Weighted clusters for the spin-1/2 Heisenberg model in a field on the square-octagon lattice, J = (1, 1), h = 1.5

Spins 1/2 sit on the infinite square-octagon lattice (4.8²). Its 2D cell has four sites (A1 to A4), and A4(0,−1) is A4 shifted by (0,−1) cells. Each cell's six bonds form two symmetry classes:
class 1, J₁ = 1: A1–A2, A1–A3, A2–A4, A3–A4 (making squares)
class 2, J₂ = 1: A1–A4(0,−1), A2–A3(1,0) (making dimers)
H = Σ J Sᵢ·Sⱼ − h Σ Sᶻᵢ counts each bond once, with h = 1.5 and ħ = 1. Bound the ground-state energy per site, e.

Bounds are rounded outwards (lower ones down, upper ones up), and a tiny safety margin can shift even round values. Unless stated otherwise, gaps and percentages come from the printed numbers.

Let c₁, c₂ be the means of ⟨S·S⟩ over each class and m that of ⟨Sᶻ⟩ over the sites. Then e = c₁ + 0.5 c₂ − 1.5 m. Let each bond take the field 0.5 |J| from each end. One bond splits by its total Sᶻ, with levels −0.75, 0.25, −0.25, 0.75. Term by term, e ≥ −(3/2) × 0.75 = −1.1250.

Any state bounds e from above. These repeat a unit along the given cell vectors, perhaps with commuting or disjoint gates on top, so that interval arithmetic can evaluate them on the infinite lattice.
optimized unit | repeated by | e ≤
eight unentangled spins | (1,1) (1,−1) | −0.5625 + 10⁻⁶
eight spins with 12 commuting gates exp(−iθSᶻSᶻ), one a bond, in local axes | (1,1) (1,−1) | −0.6446
one 16-site cluster | (2,0) (0,2) | −0.6489
one 16-site cluster joined by four 4-site gates | (2,0) (0,2) | −0.6657

For Anderson's cluster bound, spread one cell's total couplings, 4 for c₁, 2 for c₂ and −6 for m, over the matching terms in a cluster, to make an operator W. Averaged over its symmetry copies, ⟨W⟩ = 4e in the ground state, so e ≥ λ/4 for its lowest eigenvalue λ. The weights can be tuned, and other terms added with weights that cancel over equivalent places, since neither changes that average. These are six of 44 clusters tried with tuned weights, each the best trade-off of bound and simplicity in its size range, except IV, picked as a weaker contrast:
I, A1 with its three neighbours and one further site: A1, A4(0,−1), A2, A3, A4
II, A1 with its three neighbours and three further sites: A1, A4(0,−1), A2, A3, A4, A2(−1,0), A3(1,0)
III, a class-1 square with its four neighbours: A1, A2, A4, A3, A1(0,1), A2(−1,0), A3(1,0), A4(0,−1)
IV, an octagon: A1, A2, A3(1,0), A1(1,0), A4(1,−1), A3(1,−1), A2(0,−1), A4(0,−1)
V, a class-1 square with its four neighbours and four further sites: A1, A2, A4, A3, A2(−1,0), A3(1,0), A1(0,1), A4(0,−1), A1(−1,0), A4(−1,0), A1(1,0), A4(1,0)
VI, a class-2 bond with its four neighbours and eight further sites: A1, A4(0,−1), A2, A3, A2(0,−1), A3(0,−1), A4, A1(0,−1), A1(0,1), A4(0,−2), A2(−1,0), A3(1,0), A2(−1,−1), A3(1,−1)

The table has certified lower bounds on e, with the number of free weights in brackets. The gap is from a row's best bound to the best trial state's energy, relative to that energy's magnitude, 0.6657.
cluster | sites | bonds by class | equal weights | tuned weights | added pair terms | added three-site terms | gap | seconds
I | 5 | 4+1 | −0.8368 | −0.7470 (4) | −0.7340 (8) | −0.7323 (15) | 10% | 0.1
II | 7 | 4+3 | −0.8634 | −0.7102 (6) | −0.7041 (18) | −0.7006 (60) | 5.2% | 0.5
III | 8 | 4+4 | −0.8994 | −0.7005 (1) | none free | none free | 5.2% | 0.6
IV | 8 | 4+4 | −0.7951 | none free | none free | none free | 19% | 0.2
V | 12 | 8+4 | −0.8479 | −0.6935 (6) | −0.6880 (22) | −0.6863 (80) | 3.1% | 40
VI | 14 | 8+7 | −0.8542 | −0.6883 (7) | −0.6813 (31) | not run | 2.3% | 16
On VI, tuned weights close 88% of the gap from −0.8542 and added pair terms 3.7%. The 7 sites of II beat the 8 of IV by 0.0945.

Number the sites of VI from 1 to 14. Each row's terms share its weight evenly.
for | terms | equal weight | mean in a ground state of that W | tuned weight
c₁ | 1–3, 1–4, 2–5, 2–6 | 2 | −0.465 | 2.52
c₁ | 3–7, 4–7, 5–8, 6–8 | 2 | −0.473 | 1.48
c₂ | 1–2 | 2/7 | −0.083 | 0.89
c₂ | 3–12, 4–11, 5–14, 6–13 | 8/7 | −0.171 | 0.79
c₂ | 7–9, 8–10 | 4/7 | −0.064 | 0.32
m | 1, 2 | −6/7 | 0.118 | −2.23
m | 3, 4, 5, 6 | −12/7 | −0.057 | −2.39
m | 7, 8 | −6/7 | 0.080 | −0.9
m | 9, 10 | −6/7 | 0.478 | −0.14
m | 11, 12, 13, 14 | −12/7 | 0.469 | −0.34
Equal weights let m be −0.057 on site 3 but 0.478 on the equivalent site 9. Tuning gives these two terms the weights −0.60 and −0.070, and both means become 0.164 in a mixture of the tuned W's lowest states. For total Sᶻ = 0, 1, 2, 3, 4, W's lowest levels are −2.6703, −2.7281, −2.7531, −2.7527, −2.7067, and no other sector goes below the least of them. With these rounded weights, interval Cholesky factorization proves W ≥ −2.7531, so e ≥ −0.6883.

That optimum still tells apart operators that the lattice makes equivalent. Added terms equalize the sets (a), (b) and (c) in turn, each the best of up to four tried, using five of the 24 further free weights.
set | added terms | mean just before its turn | weight
(a) | SˣSˣ + SʸSʸ on 1–5, 1–6, 2–3, 2–4 | 0.155 | −0.283
(a) | SˣSˣ + SʸSʸ on 1–11, 1–12, 2–13, 2–14 | 0.174 | 0.012
(a) | SˣSˣ + SʸSʸ on 3–9, 4–9, 5–10, 6–10 | 0.190 | −0.067
(a) | SˣSˣ + SʸSʸ on 7–11, 7–12, 8–13, 8–14 | 0.204 | 0.338
(b) | SˣSˣ + SʸSʸ on 1–10, 2–9 | 0.145 | −0.145
(b) | SˣSˣ + SʸSʸ on 11–12, 13–14 | 0.243 | 0.145
(c) | SˣSˣ + SʸSʸ on 1–13, 1–14, 2–11, 2–12 | −0.154 | 0.229
(c) | SˣSˣ + SʸSʸ on 9–11, 9–12, 10–13, 10–14 | −0.184 | −0.229
The ten earlier weights are now 2.673, 1.327, 0.879, 0.954, 0.167, −2.329, −2.566, −0.694, −0.069, −0.342. With this rounding, W ≥ −2.7283, so e ≥ −0.6821, a gain of 0.0062. With unrounded weights, the three steps bring 54%, 33% and 13% of the gain. The table's −0.6813 comes from a separate certificate, with all 31 free weights tuned to seven decimals.

The best lower bound is the table's entry for VI with added pair terms, whose certificate isn't printed. So −0.6813 ≤ e ≤ −0.6657, which is 0.1032 to 0.1188 below the unentangled state's −0.5625. Diagonalizing 16 sites with periods (2,0) (0,2) gives an uncertified −0.6785.
uncertified mean | optimum of cluster VI | best trial state | difference × coefficient in e
c₁ | −0.2840 | −0.2730 | 0.0110
c₂ | −0.2913 | −0.2626 | 0.0144
m | 0.1678 | 0.1743 | −0.0098
The last column adds up to 0.0156, which is cluster VI's gap.

Retuning cluster V, without added terms, at other values of h gives these bounds, beside its uncertified means:
h | e ≥ | c₁ | c₂ | m
0 | −0.5776 | −0.40 | −0.35 | 0.00
0.5 | −0.5895 | −0.39 | −0.36 | 0.05
1 | −0.6270 | −0.35 | −0.35 | 0.10
2 | −0.7944 | −0.20 | −0.19 | 0.25
2.5 | −0.9361 | −0.07 | −0.06 | 0.33
3.5 | −1.3751 | 0.25 | 0.25 | 0.50
Used as a trial state at another h, the original ground state has energy e + (−m)(h − 1.5), which can't be below that row's bound. Since e ≤ −0.6657, h = 2 gives m ≤ (−0.7944 + 0.6657)/(−0.5) ≤ 0.258 and h = 1 gives m ≥ (−0.6270 + 0.6657)/0.5 ≥ 0.077.